Two electrons in an oblate quantum dot

Two electrons in a trap with frequencies 1, 1 and 2.5 have the relative Hamiltonian H = p² + ¼[x² + y² + 6.25z²] + λ/r on ℝ³, in oscillator units, with λ = 20. E₁ ≤ E₂ ≤ … are its singlet levels that are even in z, with angular momentum 2 about that axis.

Bounds, including ρ, are rounded outwards (lower ones down, upper ones up). Gaps come from the printed numbers.

At λ = 0, the levels 2.5(i + ½) + (j + 1), with i even and j = 2, 4, …, begin with 4.25 at (0, 2), 6.25 at (0, 4), 8.25 at (0, 6), 9.25 at (2, 2), 10.25 at (0, 8), 11.25 at (2, 4), 12.25 at (0, 10), 13.25 at (2, 6) and 14.25 at (0, 12). The tangent 20/r ≥ 30/3.69 − 10r²/3.69³ takes 0.79612 off each squared trap frequency, leaving modes 2.3354 and 0.4515. So E₁ ≥ 10.652 from 8.1301 + 0.5 × 2.3354 + 3 × 0.4515 and E₂ ≥ 11.555 from 8.1301 + 0.5 × 2.3354 + 5 × 0.4515.

Trial functions are rᵏ Y(l, m = 2) exp(−0.4r²), with θ the angle from the z axis and |l| ≤ k ≤ D. H sends rᵏ to [l(l + 1) − k(k + 1)]rᵏ⁻² + λrᵏ⁻¹ + (1.6k + 2.4)rᵏ + (−0.39 + 1.3125 cos²θ)rᵏ⁺², and between l = 2, 4 and 6, cos²θ has diagonal 1/7, 31/77, 5/11 and couplings √(4/147) and √(224/4719).

Levels rise with λ, and if Eₙ₊₁ ≥ ρ, a state with mean η < ρ and variance σ² proves Eₙ ≥ η − σ²/(ρ − η). So start from E₉ ≥ 14.25, and raise λ while the Ritz value of E₈ (D = 28) stays under that.
λ | Ritz values just below η | η − σ²/(ρ − η) | from here on
3 | 10.38, 11.29, 12.28, 13.24 | 14.2029 − (7.4×10⁻⁶)/(14.25 − 14.2029) | E₈ ≥ 14.202
5.5 | 10.22, 11.27, 12.12, 13.11 | 14.0384 − (3.4×10⁻⁵)/(14.202 − 14.0384) | E₇ ≥ 14.038
8 | 9.21, 11.06, 12.12, 12.93 | 13.9065 − (1.2×10⁻⁶)/(14.038 − 13.9065) | E₆ ≥ 13.906
11 | 8.41, 10.20, 12.02, 13.09 | 13.8579 − (7.4×10⁻⁶)/(13.906 − 13.8579) | E₅ ≥ 13.857
13 | 9.05, 10.83, 12.64 | 13.7117 − (1.1×10⁻⁷)/(13.857 − 13.7117) | E₄ ≥ 13.711
16.5 | 10.12, 11.89 | 13.6709 − (1.3×10⁻⁶)/(13.711 − 13.6709) | E₃ ≥ 13.67

At λ = 20, take ρ = 13.67. On the lowest two Ritz vectors, each negative eigenvalue μ of H − ρ against (H − ρ)² gives one of Lehmann's lower bounds ρ + 1/μ, from E₂ down. E₁'s gap is relative to its Coulomb shift 6.88.
D | functions | E₂ | E₁ | σ² for E₁ | gap | time
4 | 4 | [10.06, 17.14] | ≤ 12.260 | 4.6 | – | 9 ms
6 | 9 | [11.15, 14.40] | ≤ 11.453 | 1.9 | – | 9 ms
8 | 16 | [11.22, 13.43] | [−0.40, 11.21] | 0.66 | 169% | 10 ms
12 | 36 | [12.29, 12.93] | [11.108, 11.130] | 0.035 | 0.32% | 20 ms
16 | 64 | [12.858, 12.887] | [11.12653, 11.12684] | 0.00076 | 0.0045% | 30 ms
24 | 144 | [12.8853901, 12.8853996] | [11.126797288, 11.126797334] | 1.1×10⁻⁷ | 6.7×10⁻⁷% | 90 ms
For E₁ alone, ρ = 11.555 would have served too. E₁'s trial state has weights 0.7373, 0.2030, 0.0487, 0.0093, 0.0015, 0.0002 in l = 2, 4, 6, 8, 10, 12, and under 0.0001 in each other l.